Sum-rule bounds on the polarizability of NS⁺

NS⁺ has a bond of 1.43 Å, with z pointing from N to S. Ĥ is the Coulomb Hamiltonian of 8 electrons (14 more are frozen) in 8 orbitals: 6σ² 7σ² 2π⁴ of Hartree–Fock (RHF) in aug-cc-pVDZ, and the 4 virtual combinations spanning their coupled response to an electric field along z. Its rounded integrals define a finite-basis problem, not the continuum one. Energies are in Eh, with totals counted from E(RHF) = −451.592 Eh. The Fock levels are 6σ −1.117 (65% on S), 7σ −0.895 (67% on N), 2π −0.849 (55% on S), v₁ −0.253, v₂ 0.033 and v₃ 0.357. Percentages are uncertified weights of orbitals on atoms and, below, of vectors in excitations i → a of the RHF determinant (only the largest are listed).

ψ is the lowest of 492 ¹A₁ states (in C₂v). An excited state n, at ω above it, has strength s = |⟨n|Z|ψ⟩|², where Z sums the electrons' coordinates. Bound α_zz = 2Σs/ω in atomic units, from the sums m_k = Σsωᵏ, which are expectation values in ψ, and a sharp floor under ω. Bounds are rounded outwards. Widths are taken from the printed bounds; other table entries, intermediate steps and diagnostics use unrounded values.

Z takes ψ into 491 excited ¹A₁ states, as 56% 2π → v₁, 26% 7σ → v₂ and 4.0% 7σ → v₃. The lowest (97% 2π → v₁) has ω ≥ Δ = 0.297. Both ψ and Δ come from an untimed diagonalization, and are then verified. The sums are m₀ = 6.46872, m₁ = 3.81027, m₂ = 2.31035 and m₃ = 1.45826. Putting every ω at Δ gives Unsöld's α_zz ≤ 2m₀/Δ = 12.937/0.297 ≈ 43.6. The mean is a₁ = m₁/m₀ = 0.58903, so by convexity α_zz ≥ 12.937/0.58903 ≈ 21.9. With the variance b₁² = m₂/m₀ − a₁² ≈ 0.01020, the worst case is a 2×2 matrix with elements a₁, b₁ and a* that has one level at Δ. That needs a* = 0.297 + 0.01020/(0.58903 − 0.297) ≈ 0.3319, so α_zz ≤ 12.937/(0.58903 − 0.01020/0.3319) ≈ 23.2. From m₃ the true element is a₂ ≈ 0.8869, and 12.937/(0.58903 − 0.01020/0.8869) ≈ 22.40 is a lower bound again. In general the sums through m_2k fix k Lanczos steps, and α_zz = 2m₀/(a₁ − b₁²/(a₂ − b₂²/…)). As the derivatives of 1/ω alternate in sign, this is too low when cut off after a_k (Gauss), and too high when closed by the a* that puts a pole at Δ (Radau):
k | a_k | b_k | a* | α_zz ≥ | ≤ | width/middle
1 | 0.5890 | 0.1010 | 0.3319 | 21.9 | 23.2 | 5.8%
2 | 0.8869 | 0.5202 | 0.7845 | 22.40 | 22.69 | 1.3%
3 | 2.077 | 0.9038 | 0.9287 | 22.478 | 22.555 | 0.34%
4 | 2.551 | 1.095 | 1.036 | 22.495 | 22.517 | 0.098%
5 | 2.684 | 1.288 | 1.305 | 22.5001 | 22.5072 | 0.032%
6 | 3.152 | 1.320 | 1.240 | 22.5016 | 22.5040 | 0.011%

The 6 steps take 3 ms. At k = 2, Gauss puts the rounded strengths 5.911 at 0.558 and 0.557 at 0.918, and Radau 0.343 at 0.297, 6.066 at 0.598 and 0.060 at 1.366. The uncertified spectrum's main lines are 2.18 at 0.484 (78% 2π → v₁), 3.77 at 0.618 (74% 7σ → v₂) and 0.401 at 0.809 (70% 6σ → v₂). Radau's pole at Δ gives 10% of its bound, but that level is dark. The upper side has 65% of the unrounded slack. The oscillator strengths sum to 2m₁ = 7.62, against 8 active electrons.

For comparison, coupled Hartree–Fock with all electrons and all of aug-cc-pVDZ gives α_zz = 23.8 (uncertified). At a frequency ν < 0.297, 2/ω becomes 1/(ω − ν) + 1/(ω + ν). At k = 6, the ν² coefficient of α_zz lies in [72.48, 72.74], and α_zz(ν) in:
ν | k = 1 | k = 2 | k = 6
0.089 | [22.4, 24.1] | [22.96, 23.38] | [23.0919, 23.0969]
0.18 | [24.2, 27.6] | [24.9, 26.1] | [25.148, 25.176]
0.27 | [27.8, 49.7] | [28.9, 38.9] | [29.61, 30.12]

Changing N–S from 1.43 Å, with new orbitals:
N–S | Δ | m₀ | a₁ | b₁ | α_zz at k = 1 | at k = 6
1.20 Å | 0.385 | 5.409 | 0.6397 | 0.0860 | [16.91, 17.40] | [17.1456, 17.1460]
1.70 Å | 0.229 | 7.506 | 0.5483 | 0.130 | [27.3, 30.8] | [28.7759, 28.7809]

So α_zz rises at each step from 1.20 Å to 1.70 Å.